Hydrogen in a spherical cavity: Temple and Lehmann bounds

In atomic units, H = −½∇² − 1/r acts in the 3D continuum region r < 10, with ψ = 0 at r = 10. Enclose E, the lowest level with ℓ = 1. Levels are counted within that sector.

Bounds, including intermediate ones, are rounded outwards (lower ones down, upper ones up). Gaps and percentages come from the printed numbers.

If E < ρ ≤ E₂, the second level, then (H − E)(H − ρ) ≥ 0. That gives Temple's E ≥ ⟨H⟩ − variance/(ρ − ⟨H⟩) whenever ⟨H⟩ < ρ. Removing the wall at r = 10 lowers every level, to the Coulomb level n = 1 + 2 = 3, so E₂ ≥ −1²/(2·3²) ≥ −0.05556. A share 0.65 of the kinetic energy holds −1/r above its level n = 2, −0.125/0.65. The other 0.35 sees the empty cavity, whose second level exceeds 0.2983, so E₂ ≥ 0.35·0.2983 − 0.125/0.65 ≥ −0.08791. The tangent 1/r ≤ 1/r² + 1/4 turns the empty cavity's Bessel order 3/2 into 1/2. That function's second positive zero exceeds 6.283, so E₂ ≥ 6.283²/200 − 1/4 ≥ −0.05262. Rounding down, take ρ = −0.06.

Put r = 10x and write the radial function as r f(x). On 0 < x < 1,
  Hf = [−x f″ − 4f′ − 20f]/(200x).
The measure is x⁴ dx, and f needs f(1) = 0. The first four basis functions are
  f₁ = 1 − x,  Hf₁ = −(2/25)/x + 1/10
  f₂ = x − x²,  Hf₂ = −(1/50)/x − 1/20 + (1/10)x
  f₃ = x² − x³,  Hf₃ = −1/20 − (1/100)x + (1/10)x²
  f₄ = x³ − x⁴,  Hf₄ = −(9/100)x + (1/25)x² + (1/10)x³
i, j | ⟨fᵢ, fⱼ⟩ | ⟨fᵢ, Hfⱼ⟩ | ⟨Hfᵢ, Hfⱼ⟩
1, 1 | 1/105 | −1/1500 | 1/7500
1, 2 | 1/168 | −1/3500 | 1/10000
2, 2 | 1/252 | −1/14000 | 1/10500
1, 3 | 1/252 | −1/8400 | 31/350000
2, 3 | 1/360 | 1/50400 | 209/2100000
3, 3 | 1/495 | 1/12600 | 143/1260000
1, 4 | 1/360 | −1/25200 | 179/2100000
2, 4 | 1/495 | 1/16800 | 1331/12600000
3, 4 | 1/660 | 41/396000 | 53/420000
4, 4 | 1/858 | 1/8250 | 499/3465000

Alone, f₁ has ⟨H⟩ = −7/100 ≈ −0.0700 and variance 0.009100. Subtracting 0.009100/0.01 ≈ 0.910 gives E ≥ −0.980.
The 2×2 secular equation 625ε² − 20ε − 9 = 0 has roots −0.10506 and 0.13707 (rounded up), so E ≤ −0.10506. Lehmann's vector, which maximizes the Temple bound, is near
  f = 4f₁ − 3f₂ = 4 − 7x + 3x²,
  Hf = −(13/50)/x + 11/20 − (3/10)x,
with ⟨H⟩ = −187/1900 ≈ −0.0984 and variance 0.003366. Subtracting 0.003366/0.0384 ≈ 0.0877 gives E ≥ −0.1861.
The 3×3 secular equation 10000ε³ − 4500ε² − 375ε + 33 = 0 has roots −0.11631, 0.055546 and 0.51077 (rounded up), so E ≤ −0.11631. Lehmann's vector is near
  f = 8f₁ − 14f₂ + 7f₃ = 8 − 22x + 21x² − 7x³,
  Hf = −(9/25)/x + 23/20 − (147/100)x + (7/10)x²,
with ⟨H⟩ = −2079/18350 ≈ −0.11330 and variance 0.001787. Subtracting 0.001787/0.0533 ≈ 0.03353 gives E ≥ −0.1469.
The 4×4 secular equation ε⁴ − 1.36000ε³ + 0.250171ε² + 0.0329623ε − 0.00207554 ≈ 0 has roots −0.11859, 0.049290, 0.32012 and 1.1092 (rounded up), so E ≤ −0.11859. Lehmann's vector is near
  f = 17f₁ − 48f₂ + 51f₃ − 19f₄ = 17 − 65x + 99x² − 70x³ + 19x⁴,
  Hf = −(2/5)/x + 31/20 − (18/5)x + (217/50)x² − (19/10)x³,
with ⟨H⟩ = −38857/328780 ≈ −0.11819 and variance 4.383e-4. Subtracting 4.383e-4/0.05819 ≈ 0.00753 gives E ≥ −0.12572.

More polynomials close the gap, which is given relative to Δ = E₂ − E ≈ 0.168:
functions | Ritz upper | Temple with Ritz's vector | Lehmann lower | gap/Δ | seconds
1 | −0.06 | −0.98 | −0.98 | 5.5 | 0.001
2 | −0.105 | −0.246 | −0.185 | 0.48 | 0.002
3 | −0.116 | −0.168 | −0.145 | 0.17 | 0.003
4 | −0.1185 | −0.1290 | −0.1253 | 0.040 | 0.003
6 | −0.118858 | −0.118934 | −0.118901 | 2.6e-4 | 0.007
8 | −0.118859544 | −0.118859656 | −0.118859598 | 3.2e-7 | 0.01
11 | −0.1188595448537 | −0.1188595448548 | −0.1188595448542 | 3.0e-12 | 0.02

The lower bound that each floor gives, with four functions (the last is min Hψ/ψ for a polynomial with one node):
floor | ρ | Lehmann
free atom | −0.05556 | −0.12476
shared kinetic energy | −0.08791 | −0.13138
inverse-square tangent | −0.05262 | −0.12448
local energy | 0.049 | −0.11943
At ρ = −0.06, raising the lower bound from −0.1253 to −0.1188595448542 closes 95% of the 4-function gap.

Local-energy bounds on the same level with ∂ψ/∂r = −σψ at r = 10:
σ | lower | upper
0 | −0.13461 | −0.13460
0.1 | −0.13035 | −0.13034
1 | −0.12199 | −0.12198
∞ (ψ = 0) | −0.11886 | −0.11885